Casimir bounds for Fe₁₀Gd₄ as a 14-site fragment of the honeycomb lattice

Sites 1, 2, 13, 14 are Gd³⁺ (s = 7/2); sites 3…12 are Fe³⁺ (s = 5/2). H = Σ J Sᵢ·Sⱼ over 13 bonds (model values, cm⁻¹):
J = 60 on 4–7, 5–8, 7–8, 7–10, 8–11
J = 30 on 3–4, 5–6, 9–10, 11–12
J = 2 on 1–3, 2–6, 9–13, 12–14
Bound E₀, the lowest of its 2.5×10¹¹ energies, by splitting H into solvable pieces.

Bounds, including those in the coupled state's steps, are rounded outwards (lower ones down, upper ones up). Gaps, the slack and its shares come from the printed numbers.

If H is a sum of pieces, E₀ is at least the sum of their lowest eigenvalues. S(A) sums the spins on the sites A, so S(A)² = Σ s(s+1) + 2Σ Sᵢ·Sⱼ. Two such spins of sizes a and b, coupled to c (written a ⊗ b → c), have S(A)·S(B) = [c(c+1) − a(a+1) − b(b+1)]/2. Images are under the 8 symmetries generated by (2 14)(5 11)(6 12) and (1 2)(3 6)(4 5)(7 8)(9 12)(10 11)(13 14).

Minimizing each bond, E₀ ≥ −4×2×(5/2)×(7/2 + 1) − 4×30×(5/2)×(5/2 + 1) − 5×60×(5/2)×(5/2 + 1) = −3765. That would need S₇·S(4,8,10) = −3×8.75 = −26.25, below its minimum −21.25.

A star is a site with some of its neighbours. A linear program shares the couplings among stars:
  30 S₇·S(4,8,10) ≥ −30×(5/2)×(15/2 + 1) = −637.5; likewise S₈·S(5,7,11)
  2 S₃·S(1,4) ≥ −2×(5/2)×(6 + 1) = −35; likewise S₆·S(2,5), S₉·S(10,13) and S₁₂·S(11,14)
  28 S₄·S(3,7) ≥ −28×(5/2)×(5 + 1) = −420; likewise S₅·S(6,8), S₁₀·S(7,9) and S₁₁·S(8,12)
  2 S₇·S(4,10) ≥ −2×(5/2)×(5 + 1) = −30; likewise S₈·S(5,11)
Pairs in several pieces get their full J: 28 + 2 = 30 on 3–4; 30 + 28 + 2 = 60 on 4–7; 2×30 = 60 on 7–8 (and pairs equivalent by symmetry). So E₀ ≥ −2×637.5 − 4×35 − 4×420 − 2×30 = −3155.

Any state's mean energy bounds E₀ from above. A collinear state with 2, 3, 5, 7, 9, 11, 14 down satisfies every bond and gives −5×375 − 4×187.5 − 4×17.5 = −2695. In a coupled state Sᵢ acts as gᵢS(A) (projection theorem), with g = 1 at first. Joining A to B adds the energy K times the product S(A)·S(B), where K = Σ J gᵢgⱼ over the bonds between them:
  Align S(1,6,12) to 17/2: g = 5/17 for s = 5/2 and 7/17 for s = 7/2.
  Align S(2,14) to 7: g = 1/2.
  Align S(3,7,9) to 15/2: g = 1/3.
  Align S(4,10) to 5: g = 1/2.
  Align S(5,11) to 5: g = 1/2.
  S(2,14) with S₁₃, 7 ⊗ 7/2 → 7/2: product (15.75 − 56 − 15.75)/2 = −28, K = 0, energy 0; g scales by (56 − 28)/15.75 = 16/9 and −7/9.
  S(1,6,12) with S(2,13,14), 17/2 ⊗ 7/2 → 5: product (30 − 80.75 − 15.75)/2 = −33.25, K = 2×2×(5/17)×(8/9) = 160/153, energy −5320/153; g scales by (80.75 − 33.25)/30 = 19/12 and −7/12.
  S(1,2,6,12,13,14) with S₈, 5 ⊗ 5/2 → 15/2: product (63.75 − 30 − 8.75)/2 = 12.5, K = 0, energy 0; g scales by (30 + 12.5)/63.75 = 2/3 and 1/3.
  S(1,2,6,8,12,13,14) with S(5,11), 15/2 ⊗ 5 → 5/2: product (8.75 − 63.75 − 30)/2 = −42.5, K = 2×30×(95/306)×(1/2) + 2×60×(1/3)×(1/2) = 1495/51, energy −7475/6; g scales by (63.75 − 42.5)/8.75 = 17/7 and −10/7.
  S(1,2,5,6,8,11,12,13,14) with S(4,10), 5/2 ⊗ 5 → 15/2: product (63.75 − 8.75 − 30)/2 = 12.5, K = 0, energy 0; g scales by (8.75 + 12.5)/63.75 = 1/3 and 2/3.
  S(1,2,4,5,6,8,10…14) with S(3,7,9), 15/2 ⊗ 15/2 → 0: product (0 − 63.75 − 63.75)/2 = −63.75, K = 2×(1/3)×(19/54) + 2×30×(1/3)×(1/3) + 2×60×(1/3)×(1/3) + 60×(17/63)×(1/3) + 2×(119/486)×(1/3) > 25.7946, energy < −1644.40.
So E₀ ≤ −5320/153 − 7475/6 − 1644.40 < −2925.0, with S = 0.

method | certified E₀ | relative gap to −3031.7
13 bonds | ≥ −3765.0 | 24%
+ 16 stars | ≥ −3155.0 | 4.1%
+ mixtures of S(A)², S(B)², S(A)·S(B) on pairs, ≤ 6 connected sites, stars or bicliques (0.1 s) | ≥ −3155.0 | 4.1%
SDP, ⟨O†O⟩ ≥ 0 for O linear in the spins (22 moments, <0.1 s) | ≥ −3769.0 | 24%
SDP, O quadratic (704 moments, 1 s) | ≥ −3039.2 | 0.25%
collinear | ≤ −2695.0 | 11%
coupled | ≤ −2925.0 | 3.5%
matrix-product state (80 multiplets kept, S = 0, 6 s) | ≤ −3031.7 | 0

Uncertified ⟨Sᵢ·Sⱼ⟩, averaged over images, in the matrix-product state (coupled state in brackets): −8.59 (−7.52) on 1–3, −7.43 (−6.84) on 3–4, −7.01 (−7.08) on 4–7, −6.48 (−5.73) on 7–8. The last split's slack, −3031.7 + 3155 = 123.3, divides among its pieces by how far their means in that state (from unrounded correlations) exceed their minima:
piece | mean | minimum | share with images
28 S₄·S(3,7) | −404.4 | −420 | 51%
30 S₇·S(4,8,10) | −615 | −637.5 | 36%
2 S₃·S(1,4) | −32.0 | −35 | 10%
2 S₇·S(4,10) | −28.0 | −30 | 3%